Bounds on the strength of the ¹A₁ → ¹B₁ line of cis-HAsAsH

HAsAsH is a chain H–As–As–H with dihedral angle τ (0° is cis), with its middle bond along z, lying in the yz plane when planar. It has As–H = 1.53 Å, As–As = 2.27 Å, ∠HAsAs = 98° and τ = 0°. Ĥ is the Coulomb Hamiltonian of 10 electrons (58 more are frozen) in 9 orbitals: 11b₂² 12a₁² 12b₂² 13a₁² 5b₁² of Hartree–Fock (RHF) in cc-pVDZ, and the 4 virtual combinations closest to the STO-3G space. Its rounded integrals define a finite-basis problem, not the continuum one. Energies are in mEh, with totals counted from E(RHF) = −4469.484 Eh. The Fock levels are 11b₂ −702 (75% on As), 12a₁ −509 (61% on As), 12b₂ −396 (68% on As), 13a₁ −368 (100% on As), 5b₁ −322 (100% on As), 5a₂ 57 (100% on As), 13b₂ 269 (99% on As), 14a₁ 314 (51% on As) and 14b₂ 417 (57% on As). Percentages are uncertified weights of orbitals on sets of like atoms and, below, of vectors in excitations i → a of the RHF determinant (only the largest are listed). The active orbitals are then relaxed to minimize the mean energy of the two states below (CASSCF), and keep their names.

ψ₀ is the lowest of 1402 ¹A₁ states and ψ₁ the lowest of 1274 ¹B₁ states (in C₂v), ω above it. Bound T = |⟨ψ₁|Σx|ψ₀⟩|, with the sum over electrons, in bohr, and this component's oscillator strength f = ⅔ωT² (ω in Eh), given sharp floors under the next level of each symmetry. The trial pairs φ₀, φ₁ start from the determinant with RHF's occupations and its best combination of single excitations (rank 0/1), and are improved by the Ritz method in their Krylov spaces. Bounds are rounded outwards. Widths are taken from the printed bounds; other table entries, intermediate steps and diagnostics use unrounded values.

As an exception, the bounds on f come from the printed ones on T and ω. The sines s₀ and s₁ and the margin e are rounded up, and the percentage after “at least” down.

ψ₁ is 80% 12b₂ → 5a₂ and 10% 13a₁ 5b₁ → 5a₂². The second levels, rounded down and proved by untimed Cholesky factorizations, are β = 176 for ¹A₁ (66% 5b₁² → 5a₂²) and 180 for ¹B₁ (77% 13a₁ 5b₁ → 5a₂²). Filling the highest eigenvalues of x in these orbitals, 1.3, 0.47, 0, 0 and 0, with 10 electrons gives ‖Σx‖ ≤ 3.6.

A trial state with mean energy E and spread σ is within an angle tan θ ≤ σ/(β − E) of its target; call the resulting sines s₀ and s₁. Let t = |⟨φ₁|Σx|φ₀⟩|, and let Δ_j = √(‖Σx φ_j‖² − t²) be the size of whatever else the operator makes of φ_j. Splitting each ψ along and across its φ, Cauchy–Schwarz puts T within e = s₁Δ₀ + s₀Δ₁ + s₀s₁‖Σx‖ of t cos θ₀ cos θ₁.

At Krylov 8, tan θ₀ ≤ 8.208/(176 + 82.44) and tan θ₁ ≤ 21.88/(180 − 74.00), so s₀ = 0.0318 and s₁ = 0.203. There t = 0.5763, Δ₀ = 1.52 (86% 11b₂ → 5a₂ and 5.6% 5b₁ → 14a₁) and Δ₁ = 1.35 (46% 11b₂ 12b₂ → 5a₂² and 27% 12b₂² → 5a₂²). So e = 0.203×1.52 + 0.0318×1.35 + 0.0318×0.203×3.6 ≈ 0.38, and T lies between 0.9789×0.5763 − e and 0.5763 + e, in [0.19, 0.95]. Temple's corrections σ²/(β − E) are 0.261 and 4.52, which put ω in [151.9, 156.8] about E₁ − E₀ = 156.44.
trial pair | dimensions | ms | t | Δ₀ | Δ₁ | s₀ | s₁ | T | ω | f
rank 0/1 | 1/3 | 0.3 | 0.6427 | 1.62 | 1.44 | 0.841 | 1.000 | [0, 6.5] | [−5788, 580] | ≤ 17
Krylov 2 | 2/2 | 6 | 0.6047 | 1.54 | 1.38 | 0.437 | 0.820 | [0, 3.8] | [−8, 220] | ≤ 2.2
Krylov 4 | 4/4 | 13 | 0.5739 | 1.52 | 1.37 | 0.186 | 0.495 | [0, 2.0] | [127, 169] | [0, 0.46]
Krylov 6 | 6/6 | 19 | 0.5650 | 1.52 | 1.36 | 0.0985 | 0.346 | [0, 1.4] | [143, 161] | [0, 0.22]
Krylov 8 | 8/8 | 26 | 0.5763 | 1.52 | 1.35 | 0.0318 | 0.203 | [0.19, 0.95] | [151.9, 156.8] | [0.003, 0.095]
Krylov 12 | 12/12 | 39 | 0.6089 | 1.50 | 1.34 | 0.00385 | 0.0551 | [0.51, 0.70] | [155.32, 155.66] | [0.026, 0.051]
Krylov 16 | 16/16 | 52 | 0.6081 | 1.50 | 1.34 | 0.000520 | 0.00936 | [0.593, 0.623] | [155.597, 155.608] | [0.0364, 0.0403]
Krylov 24 | 24/24 | 78 | 0.6070 | 1.50 | 1.34 | 8.44×10⁻⁶ | 0.000283 | [0.60651, 0.60739] | [155.606, 155.607] | [0.03816, 0.03828]

At Krylov 24, 97% of e comes from the upper state's angle alone; the upper state is 107 below its β, and the lower one 258. T's interval, of first order in the errors, is 0.14% of its middle wide, while ω's, of second order, is 0.00064%. This space has no diffuse or outer correlating orbitals, so the real line can lie far from the model's. The starting pair gives f = 0.0454, at least 18% too high.

Varying As–As, with new orbitals, Krylov 24 gives (omitting any geometry where the exact T or ω is too small, or ψ₁ is far from the starting φ₁):
As–As | upper state | s₀ | s₁ | T | ω
2.00 Å | 87% 12b₂ → 5a₂ | 1.79×10⁻⁶ | 5.49×10⁻⁵ | [0.59932, 0.59951] | [160.839, 160.840]
2.27 Å | 80% 12b₂ → 5a₂ and 10% 13a₁ 5b₁ → 5a₂² | 8.44×10⁻⁶ | 0.000283 | [0.60651, 0.60739] | [155.606, 155.607]
2.70 Å | 57% 12b₂ → 5a₂ and 29% 13a₁ 5b₁ → 5a₂² | 9.72×10⁻⁵ | 0.00824 | [0.576, 0.601] | [147.271, 147.275]

So T is higher at 2.27 Å than at any other value shown. The energy ω falls at each step from 2.00 Å to 2.70 Å.